Two qubits with XX coupling, and two modes with bond and transverse coupling

With Pauli matrices X, Y, Z and untruncated oscillators a and b, in units of a's quantum,
H = 0.5(Z₁ + Z₂) + X₁X₂ + a†a + 0.5b†b + 0.4X₁X₂(a + a†) + 0.4X₁(b + b†).
Bound the ground energy E from below, by sums of squares and by constraints on the ground state's moments.

Bounds are rounded outwards (lower ones down, upper ones up). Gaps and percentages come from the printed numbers, unless stated otherwise.

H is real and commutes with Z₁Z₂(−1)^(b†b). A Ritz state with up to 10 quanta gives E ≤ −1.71820971, which is S ≈ 0.304 below the uncoupled level at −1.414. Dropping the squares A†A with A = 0.4X₁X₂ + a and 0.5A†A with A = 0.8X₁ + b leaves −0.48 + 0.5(Z₁ + Z₂) + X₁X₂, so E ≥ −1.8943, a gap of 0.58 S.

Any other squares A†A may be dropped too, if what remains acts on the qubits alone. Letting A combine a, a†, b, b† and qubit operators of the same symmetry gives −1.7444, closing 85% of that gap. Further terms in A, the best pair first, with the runners-up in brackets:
Z₁Z₂b and Z₁Z₂b†: −1.7286, 94% closed (in their place, the pair with Y₁Y₂b would reach about −1.7304 and that with X₁X₂b −1.7313).
X₁a and X₁a†: −1.7252, 96% closed (in their place, the pair with iY₁Z₂a would reach about −1.7252 and that with X₁b −1.7254).
iY₁Z₂a and iY₁Z₂a†: −1.7239, 97% closed (in their place, the pair with X₂a would reach about −1.7240 and that with iY₁a −1.7240).

Pruned and rounded, such a certificate is H = R + Σ Qᵢⱼvᵢ†vⱼ, with Q positive semidefinite and given by its lower triangle:
v = (a),
Q = [0.001].
v = (X₂, iY₂, X₁Z₂, iY₁Z₂, X₁a, X₁a†, Z₁Z₂b, Z₁Z₂b†),
Q = [0.263; −0.25, 0.542; −0.155, 0.5, 0.523; 0, −0.146, −0.25, 0.379; 0.368, −0.075, 0.068, −0.013, 0.987; 0.032, −0.075, −0.068, 0.013, 0, 0.012; −0.023, 0.033, −0.06, 0.342, 0.004, −0.013, 0.465; −0.023, −0.033, −0.06, 0.058, −0.013, 0.004, 0, 0.035].
Expanding reproduces H's terms with oscillators, for example:
X₁b: 0.342 + 0.058 = 0.4
X₁X₂a: 0.368 + 0.032 = 0.4
a†a: 0.001 + 0.987 + 0.012 = 1
b†b: 0.465 + 0.035 = 0.5
Z₂a: 0.068 − 0.068 = 0
iY₁b: 0.06 − 0.06 = 0
iX₁Y₂a: 0.075 − 0.075 = 0
Z₁Z₂a: 0.013 − 0.013 = 0
Z₁X₂b: 0.033 − 0.033 = 0
iZ₁Y₂b: 0.023 − 0.023 = 0
What remains is R = −1.754, so E ≥ −1.754. This short version closes 80% of the first gap.

Allowing every A that is linear in the oscillators is the same as minimizing ⟨H⟩ over moments of degree 2 with all ⟨A†A⟩ ≥ 0, and gives −1.7221. An eigenstate also has ⟨[H, O]⟩ = 0, which that optimum violates. Of the most violated cases, these four gain most, with shares from unrounded bounds:
[H, X₁Z₂b] = −0.4Z₂ − 2iY₂b − 0.5X₁Z₂b + iY₁Z₂b − 0.8i(Y₂ab + Y₂a†b) has the mean −0.039. Imposed alone, it closes 20% of what is left.
[H, X₁X₂b²] = −0.8X₂b − X₁X₂b² + i(X₁Y₂b² + Y₁X₂b²) has the mean −0.047. Imposed alone, it closes 17% of what is left.
[H, Z₁X₂b] = −0.4iY₁X₂ − 2iY₁b − 0.5Z₁X₂b + iZ₁Y₂b − 0.8i(Y₁ab + Y₁a†b) − 0.8i(Y₁X₂b² + Y₁X₂b†b) has the mean 0.038. Imposed alone, it closes 14% of what is left.
[H, iY₂b] = −0.4iX₁Y₂ + X₂b − 0.5iY₂b − 2X₁Z₂b − 0.8(X₁Z₂ab + X₁Z₂a†b) has the mean −0.038. Imposed alone, it closes 5.6% of what is left.
A ground state has ⟨O†[H, O]⟩ ≥ 0 as well, since O cannot lower its energy. The cases that limit the fourth moments are
O = a²: ⟨0.8X₁X₂a†²a + 2a†²a²⟩ ≤ 0.
O = ab: ⟨0.4X₁a†b†a + 0.4X₁X₂a†b†b + 1.5a†b†ab⟩ ≤ 0.
O = b²: ⟨0.8X₁b†²b + b†²b²⟩ ≤ 0.

In the table O runs over the products whose commutator fits the degree, and ⟨Oᵢ†[H, Oⱼ]⟩ is a positive matrix.
constraints | moments | lower bound | gap/S | time
degree 2: squares | 65 | −1.7221 | 0.013 | 20 ms
and [H, O] | 65 | −1.7194 | 0.0039 | 20 ms
and O†[H, O] | 65 | −1.71912 | 0.0030 | 50 ms
degree 4: squares alone | 291 | −1.7221 | 0.013 | 0.2 s
and O†[H, O] for O = a², ab, b² | 291 | −1.71832 | 3.6e-4 | 0.2 s
and [H, O] | 291 | −1.718250 | 1.3e-4 | 0.2 s
and O†[H, O] | 291 | −1.71820972* | 3.3e-8 | 1 s
*Proved, but the solver was too inaccurate to tell whether these constraints give more.
Squares of degree 4 alone gain nothing, as their quartic terms cannot cancel. The solver's residuals are bounded with the ground state's ‖aᵏψ‖ ≤ 0.4ᵏ and ‖bᵏψ‖ ≤ 0.8ᵏ, which follow from taking those powers for O. Maximizing ⟨H⟩ under the last row's constraints gives E ≤ −1.7182097 with no trial state.

With ⟨H⟩ held below the Ritz bound, the sixth row encloses these moments of the equal mixture of ground states:
moment | first row's optimum (uncertified) | proved
⟨Z₁⟩ | −0.438 | [−0.4432, −0.4428]
⟨Z₂⟩ | −0.527 | [−0.5258, −0.5255]
⟨X₁X₂⟩ | −0.824 | [−0.8233, −0.8231]
⟨X₁b⟩ | −0.601 | [−0.5746, −0.5742]
⟨X₁X₂a⟩ | −0.306 | [−0.3056, −0.3054]
⟨a²⟩ | 0.122 | [0.1221, 0.1223]
⟨a†a⟩ | 0.113 | [0.1124, 0.1126]
⟨b†b⟩ | 0.395 | [0.3613, 0.3618]